Rydberg blockade on a 10-site patch of the honeycomb lattice, at detuning Δ = 6

10 atoms sit on a triangular grid of spacing 1 (dots are empty):
 1   .   2
   3   4
 5   .   6
   7   8
 9   .  10
A radius of 1.3 blockades 10 pairs: 1–3, 2–4, 3–4, 3–5, 4–6, 5–7, 6–8, 7–8, 7–9, 8–10. No such pair may be doubly excited. In units of half the Rabi frequency, H = −Σ σˣᵢ − Δk on the allowed configurations, where k counts excited atoms and Δ = 6. Bound the lowest energy E₀.

Bounds, including those on Hψ/ψ, ⟨k⟩ and the cliques' levels, are rounded outwards (lower ones down, upper ones up). Widths come from the printed bounds.

Keeping the blockade only inside the cliques {1,3}, {2,4}, {5}, {6}, {7,9}, {8,10} enlarges the space, which can only lower the energy. Each clique is then a superatom whose drive grows as √size, with lowest level −(6 + √(36 + 4×2))/2 > −6.317 and −(6 + √(36 + 4×1))/2 > −6.163, so E₀ ≥ −4×6.317 − 2×6.163 = −37.594.

Off-diagonal elements are ≤ 0, so E₀ ≥ min Hψ/ψ for any ψ > 0 (Barta). The N(k) configurations with k excitations leave at most F(k) atoms free to be excited. Take ψ = 3.7ᵏ. Then Hψ/ψ (last column) is lowest for an excited set that leaves the most free:
k | N | such a set | its free atoms | F | −k/3.7 − 6k − 3.7F ≥
0 | 1 | {} | {1…10} | 10 | −37
1 | 10 | {1} | {2,4…10} | 8 | −35.88
2 | 35 | {1,2} | {5…10} | 6 | −34.75
3 | 54 | {1,5,9} | {2,4,6,8,10} | 5 | −37.32
4 | 39 | {1,2,5,9} | {6,8,10} | 3 | −36.19
5 | 12 | {1,2,5,6,9} | {10} | 1 | −35.06
6 | 1 | {1,2,5,6,9,10} | {} | 0 | −37.63
So this ψ gives E₀ ≥ −37.63. From above, ψ = 11.6ᵏ weights the rows by N×134.56ᵏ, mostly k = 5 (8.2%) and k = 6 (91.6%). The unrounded weights give ⟨k⟩ ≥ 5.914, so E₀ ≤ −(6 + 2/11.6)⟨k⟩ ≤ −36.50.

Now let ψ be any function of k. Barta gives E₀ ≥ −37.04 if every ratio r(k) = ψ(k+1)/ψ(k) has F(k)r(k) ≤ 37.04 − 6k − k/r(k−1). Rounding each down:
  r(0) = 37.04/10 → 3.704
  r(1) = (37.04 − 6 − 1/3.704)/8 → 3.846
  r(2) = (37.04 − 12 − 2/3.846)/6 → 4.086
  r(3) = (37.04 − 18 − 3/4.086)/5 → 3.661
  r(4) = (37.04 − 24 − 4/3.661)/3 → 3.982
  r(5) = (37.04 − 30 − 5/3.982)/1 → 5.784
and finally 37.04 − 36 − 6/5.784 ≈ 0.0027 ≥ 0. This is a tridiagonal eigenproblem with squared off-diagonals (k+1)F(k) = 10, 16, 18, 20, 15, 6. Rayleigh's upper bound replaces F(k) by its mean (k+1)N(k+1)/N(k), giving 10, 2²×35/10 ≈ 14.0, 3²×54/35 ≈ 13.9, 4²×39/54 ≈ 11.6, 5²×12/39 ≈ 7.69, 6²×1/12 ≈ 3.00.

Or each excited atom brings its own factor:
atoms | neighbours | factor | true occupation ≈
1, 2, 9, 10 | 1: {3} | 5.96 | 0.97
5, 6 | 5: {3,7} | 5.96 | 0.97
3, 4, 7, 8 | 3: {1,4,5} | 0.31 | <0.0001
Of the 152 configurations, none is worse than the first of these three:
  {1,2,5,6,9,10} excited, none free: −36 − 6/5.96 ≥ −37.007
  {1,5,9} excited, {2,4,6,8,10} free: −18 − 3/5.96 − 3×5.96 − 2×0.31 ≥ −37.004
  none excited, all free: −6×5.96 − 4×0.31 ≥ −37.000
So E₀ ≥ −37.007, against −37.63 with one factor.

Barta's and Rayleigh's bounds, each optimized separately, with parameters counted after symmetry and widths relative to the 0.974088 that driving provably gains below −36:
  ψ(k), from the two tridiagonal eigenvalues (6 parameters): [−37.0378, −36.5116], 54%
  a factor per excited atom (3 parameters): [−37.0063, −36.9740], 3.3%
  × a function of k (8 parameters): [−36.9768, −36.9740], 0.29%
  × a factor per free atom (10 parameters): [−36.974109, −36.974088], 0.0022%
  × pair factors at distance 2 in the blockade graph (13 parameters): [−36.974107, −36.974088], 0.0020%
  eigenvector (all 152 configurations): [−36.974089, −36.974088]

Eigenvectors also give E₀ ≥ −35.5143 at Δ = 5.75 and −38.437 at 6.25. By concavity in Δ, the ground state's ⟨k⟩ lies between 4(36.974088 − 35.5143) = 5.839152 and 4(38.437 − 36.974088) = 5.851648. So a measurement finds the one maximum independent set with probability ≥ ⟨k⟩ − 5 ≥ 0.839152 (numerically 0.86).